Lattice gas on the edge-decorated honeycomb lattice, with V₁, V₂, V₃, ε_A and ε_B

The infinite edge-decorated honeycomb lattice has sites (2,0), (0,2) of type A and (3,0), (1,1), (0,3) of type B, repeated with periods (2,2) and (−2,4), with metric R² = x² + xy + y². Each site has an occupation n = 0 or 1, and H = Σ V nᵢnⱼ, counting each pair once, with couplings labelled by symmetry class. A particle also costs ε_A on type A and ε_B on type B.

class | R² | example | pairs per site
1 | 1 | (2,0) to (1,1), A–B | 6/5
2 | 3 | (3,0) to (1,1), B–B | 6/5
3 | 4 | (2,0) to (0,2), A–A | 3/5

Bound the least energy per site E₀ at each density θ from 0 to 1, for (V₁, V₂, V₃, ε_A, ε_B) = (8, 2, 5, 6, 0), (5, 3, 1, 0, 2) and (4, −1, 2, 0, 3).

With spatial averages θ = ⟨n⟩ and P = ⟨nᵢnⱼ⟩, the energy per site is E = (6/5)V₁P₁ + (6/5)V₂P₂ + (3/5)V₃P₃ + (2/5)ε_A θ_A + (3/5)ε_B θ_B. An inequality that holds in every state of a small cluster can be averaged over all the cluster's symmetry images. That makes it a linear constraint on these moments in any configuration, periodic or not. Below, a, b, c, … are the values on a cluster's sites, in order, and brackets give the classes of their pairs. Coexisting domains of two structures attain the chord between their points (θ, E). Kanamori's method proves a chord to be E₀ by writing E minus the chord as a sum of nonnegative terms. Overall θ = (2θ_A + 3θ_B)/5.

For (8, 2, 5, 6, 0), E = (12/5)θ_A + (48/5)P₁ + (12/5)P₂ + 3P₃. A search of periodic cells suggests these structures, with moments (θ_A, θ_B, P₁, P₂, P₃):
I: the empty lattice; (0, 0, 0, 0, 0); θ = 0, E = 0
II: particles only where 2x + y ≡ 0 mod 6 (5-site cell); (0, 1/3, 0, 0, 0); θ = 1/5, E = 0
III: particles only where y ≡ 1 mod 2 (5-site cell); (0, 2/3, 0, 1/3, 0); θ = 2/5, E = 4/5
IV: vacancies on type A and particles on type B; (0, 1, 0, 1, 0); θ = 3/5, E = 12/5
V: vacancies only where x − y ≡ 2 mod 3 (5-site cell); (1/2, 1, 1/2, 1, 0); θ = 4/5, E = 42/5
VI: the full lattice; (1, 1, 1, 1, 1); θ = 1, E = 87/5

Chord I–II is exact, as E = (12/5)θ_A + (48/5)P₁ + (12/5)P₂ + 3P₃ ≥ 0.
On the equilateral triangle a (2,−1), b (3,0), c (1,1) [types BBB; all pairs in class 2], the integer N = a+b+c has ⟨N⟩ = 3θ_B and ⟨N²⟩ = 3θ_B + 6P₂, so (N−1)(N−2) ≥ 0 gives L₁ = 1 − 3θ_B + 3P₂ ≥ 0.
Chord II–III is exact, as E − (4θ − 4/5) = (4/5)L₁ + (4/5)θ_A + (48/5)P₁ + 3P₃ ≥ 0.
On the triangle a (2,0), b (3,0), c (1,1) [types ABB; ab, ac in class 1; bc in 2], (a+b+c−1)(a+b+c−2) ≥ 0 gives L₂ = 1 − θ_A − 2θ_B + 2P₁ + P₂ ≥ 0.
Chord III–IV is exact, as E − (8θ − 12/5) = (12/5)L₂ + (8/5)θ_A + (24/5)P₁ + 3P₃ ≥ 0.
On (2,0), (1,1) [types AB; in class 1], L₃ = ⟨(1−a)(1−b)⟩ = 1 − θ_A − θ_B + P₁ ≥ 0.
On (3,0), (1,1) [types BB; in class 2], L₄ = ⟨(1−a)(1−b)⟩ = 1 − 2θ_B + P₂ ≥ 0.
Chord IV–V is exact, as E − (30θ − 78/5) = (48/5)L₃ + (12/5)L₄ + (18/5)(1 − θ_B) + 3P₃ ≥ 0.
On (2,0), (0,2) [types AA; in class 3], L₅ = ⟨(1−a)(1−b)⟩ = 1 − 2θ_A + P₃ ≥ 0.
Chord V–VI is exact, as E − (45θ − 138/5) = (48/5)L₃ + (12/5)L₄ + 3L₅ + (63/5)(1 − θ_B) ≥ 0.

So at chemical potential μ the ground state has θ = 1/5 for 0 < μ < 4, θ = 2/5 for 4 < μ < 8, θ = 3/5 for 8 < μ < 30 and θ = 4/5 for 30 < μ < 45. A linear program at fixed θ also bounds E₀, starting from the range that the one-site moments leave each term alone (Fréchet's inequalities). The table gives its bound at the θ of II, III, IV and V as larger clusters are admitted, and the worst gap there, relative to the 111/25 by which IV beats a random arrangement with the same θ, which has E = 171/25.

θ | 1/5 | 2/5 | 3/5 | 4/5 | gap
each term alone (Fréchet) | 0 | 3/5 | 12/5 | 42/5 | 4.5%
plus L on ≤ 3 sites | 0 | 4/5 | 12/5 | 42/5 | 0

For (5, 3, 1, 0, 2), E = (6/5)θ_B + 6P₁ + (18/5)P₂ + (3/5)P₃. The candidates are:
I: θ = 0, E = 0
VII: particles only where x − y ≡ 1 mod 3 (5-site cell); (1/2, 0, 0, 0, 0); θ = 1/5, E = 0
VIII: particles on type A and vacancies on type B; (1, 0, 0, 0, 1); θ = 2/5, E = 3/5
IX: vacancies only where x ≡ 1 mod 2 (5-site cell); (1, 1/3, 1/3, 0, 1); θ = 3/5, E = 3
X: vacancies only where 2x + y ≡ 0 mod 6 (5-site cell); (1, 2/3, 2/3, 1/3, 1); θ = 4/5, E = 33/5
VI: θ = 1, E = 57/5

Chord I–VII is exact, as E = (6/5)θ_B + 6P₁ + (18/5)P₂ + (3/5)P₃ ≥ 0.
On (2,0), (1,1), (0,2) [types ABA; ab, bc in 1; ac in 3], (a+b+c−1)(a+b+c−2) ≥ 0 gives L₆ = 1 − 2θ_A − θ_B + 2P₁ + P₃ ≥ 0.
Chord VII–VIII is exact, as E − (3θ − 3/5) = (3/5)L₆ + (24/5)P₁ + (18/5)P₂ ≥ 0.
Chord VIII–IX is exact, as E − (12θ − 21/5) = (12/5)L₂ + (6/5)L₃ + (3/5)L₅ + (6/5)P₂ ≥ 0.
Chord IX–X is exact, as E − (18θ − 39/5) = (6/5)L₁ + 6L₃ + (3/5)L₅ ≥ 0.
Chord X–VI is exact, as E − (24θ − 63/5) = 6L₃ + (18/5)L₄ + (3/5)L₅ + (12/5)(1 − θ_A) ≥ 0.
So θ = 1/5 for 0 < μ < 3, θ = 2/5 for 3 < μ < 12, θ = 3/5 for 12 < μ < 18 and θ = 4/5 for 18 < μ < 24.

For (4, −1, 2, 0, 3), E = (9/5)θ_B + (24/5)P₁ − (6/5)P₂ + (6/5)P₃. The candidates are:
I: θ = 0, E = 0
VII: θ = 1/5, E = 0
IV: θ = 3/5, E = 3/5
V: θ = 4/5, E = 3
VI: θ = 1, E = 33/5

On the sites of L₄, L₇ = ⟨b(1−a)⟩ = θ_B − P₂ ≥ 0.
Chord I–VII is exact, as E = (6/5)L₇ + (3/5)θ_B + (24/5)P₁ + (6/5)P₃ ≥ 0.
Chord VII–IV is exact, as E − ((3/2)θ − 3/10) = (3/10)L₆ + (6/5)L₇ + (21/5)P₁ + (9/10)P₃ ≥ 0.
Chord IV–V is exact, as E − (12θ − 33/5) = (24/5)L₃ + (3/5)(1 − θ_B) + (6/5)(1 − P₂) + (6/5)P₃ ≥ 0.
Chord V–VI is exact, as E − (18θ − 57/5) = (24/5)L₃ + (6/5)L₅ + (21/5)(1 − θ_B) + (6/5)(1 − P₂) ≥ 0.
So θ = 1/5 for 0 < μ < 3/2, θ = 3/5 for 3/2 < μ < 12 and θ = 4/5 for 12 < μ < 18.

The searches whose results were kept took 0.3 s.